Grand potential of free fermions on the stacked dice lattice with two types of bond at T = 1

The infinite stacked dice lattice has sites A, B and C in each cell (r₁,r₂,r₃). With a bare letter meaning cell 0, the bonds of type 1 are the translates of A–B, A–B(−1,0,0), A–B(0,−1,0), B–C, B–C(−1,0,0) and B–C(0,−1,0); those of type 2 are the translates of A–A(0,0,1), B–B(0,0,1) and C–C(0,0,1). Spinless fermions hop with the one-particle matrix h, whose elements are −1 on type 1 and −2 on type 2, at zero chemical potential. With Boltzmann's constant 1, bound W = −T ln 2 − Ω, where Ω is the grand potential per site.

Bounds are rounded outwards (lower ones down, upper ones up), and the gaps between them come from the printed numbers.

Over h's eigenvalues ε, Ω = ⟨ε⟩/2 − T⟨ln 2cosh(ε/2T)⟩. So W is the mean of g(x) = ln cosh((1/2)√x) over the spectrum of x = h². As a sum of T ln(1 + x/ν²) over Matsubara frequencies ν, g has derivatives of alternating sign. The absolute entries of h map the site weights (2, 3, 2) to (17, 24, 17), at most 17/2 times as much, so x ≤ 289/4.

Summing the squares in a row of hᵏ gives the diagonal of h²ᵏ.
At A and C, h²: 2×2² + 3×1² = 11; h⁴: 11² + 8×4² + 3×2² + 9×1² = 270; h⁶: 2×42² + 3×34² + 12×12² + 2×8² + 18×6² + 3×4² + 6×2² = 9572; h⁸: 270² + 6×176² + 2×136² + 3×120² + 6×64² + 3×62² + 6×48² + 12×32² + 18×24² + 14×16² + 6×6² + 6×4² + 12×2² = 415480.
At B, h²: 2×2² + 6×1² = 14; h⁴: 14² + 14×4² + 6×2² = 444; h⁶: 2×60² + 6×34² + 24×12² + 2×8² + 6×4² + 12×2² = 17864; h⁸: 444² + 2×208² + 12×176² + 6×128² + 12×48² + 24×32² + 26×16² + 6×8² + 6×4² = 813040.

For k = 0, 1, …, the moments mₖ = ⟨xᵏ⟩ begin 1, 12, 328, 12336, 548000, 26788032, 1391162752, 75311893760. The means of (289/4 − x)xᵏ begin 241/4, 539, 11362, 343276, 12804968, 544272560.

A Gauss, Radau or Lobatto rule replaces the spectrum by a few weighted nodes with the same moments up to order K, fixing none, one or both ends of x's range as nodes. The others are the roots of a polynomial that is orthogonal under the weight which vanishes at those ends. The rule integrates a Hermite interpolant of g, whose remainder has one sign, so rules with a node at 0 give lower bounds and the others upper bounds.
K = 1: Lobatto gives (241/289) g(0) + (48/289) g(289/4), so W ≥ 0.590.
   Gauss gives g(12), so W ≤ 1.070.
K = 2: Radau gives (23/41) g(0) + (18/41) g(82/3), so W ≥ 0.845.
   Radau gives 0.9518 g(2156/241) + 0.04824 g(289/4) ≈ 0.810 + 0.172, so W ≤ 0.982.
K = 3: Lobatto gives 0.4800 g(0) + 0.4996955 g(21.07978) + 0.020298 g(289/4) ≈ 0 + 0.805798 + 0.072201, so W ≥ 0.877.
   Gauss, from the roots of 23x² − 1050x + 5056, gives 0.8119 g(5.471) + 0.1881 g(40.18) ≈ 0.4615 + 0.4661, so W ≤ 0.928.
K = 4: Radau, from the roots of 79x² − 4941x + 53842, gives 0.38004 g(0) + 0.52453 g(14.06) + 0.095431 g(48.49) ≈ 0 + 0.632 + 0.266, so W ≥ 0.898.
   Radau, from the roots of 788079x² − 29116522x + 111861440, gives 0.74312 g(4.3553) + 0.247004 g(32.5909) + 0.009874 g(289/4) ≈ 0.34724 + 0.53466 + 0.03512, so W ≤ 0.918.
K = 5: Lobatto, from the roots of 349567x² − 18759849x + 172822714, gives 0.3422 g(0) + 0.522086 g(11.8124) + 0.130699 g(41.8536) + 0.005020 g(289/4) ≈ 0 + 0.55183 + 0.33238 + 0.01786, so W ≥ 0.9020.
   Gauss, from the roots of 10231x³ − 805434x² + 14530288x − 36390720, gives 0.627506 g(2.9772) + 0.314646 g(22.39) + 0.0578480 g(53.36) ≈ 0.2093 + 0.5291 + 0.1712, so W ≤ 0.9096.

Gaps are relative to the last row's midpoint, W ≈ 0.906, and some odd K are skipped.
K | W ≥ | W ≤ | gap/W
6 | 0.9047 | 0.9079 | 0.35%
7 | 0.9053 | 0.9067 | 0.15%
8 | 0.90583 | 0.90639 | 0.062%
10 | 0.90604 | 0.90615 | 0.012%
12 | 0.906080 | 0.906101 | 0.0023%
14 | 0.9060872 | 0.9060911 | 0.00043%
These rules and 14 exact moments took 0.3 s. The high-temperature series begins 3/2 − 41/24 + 257/60 − 58225/4032 ≈ −10.37, with growing terms. At K = 8, knowing only x ≤ 289/2 gives W ≤ 0.90653, and having no ceiling W ≤ 0.90666, which multiply the gap by 1.3 and 1.5.

Now reverse the hopping's sign on the bonds B–C and B–B(0,0,1) and their translates.
At A and C, h²: 2×2² + 3×1² = 11; h⁴: 11² + 2×4² + 2² + 9×1² = 166; h⁶: 2×30² + 2×16² + 14² + 2×8² + 8×4² + 22×2² = 2852.
At B, h²: 2×2² + 6×1² = 14; h⁴: 14² + 2×4² + 2×2² = 236; h⁶: 2×36² + 4×16² + 2×14² + 2×8² + 16×4² + 8×2² = 4424.
The moments become 1, 12, 568/3, 3376, 65056, 3972416/3, …, first differing at m₂. With the same K for both models, it takes K = 2 to prove that this lowers Ω, by W ≥ 0.997 against the old bound, W ≤ 0.982.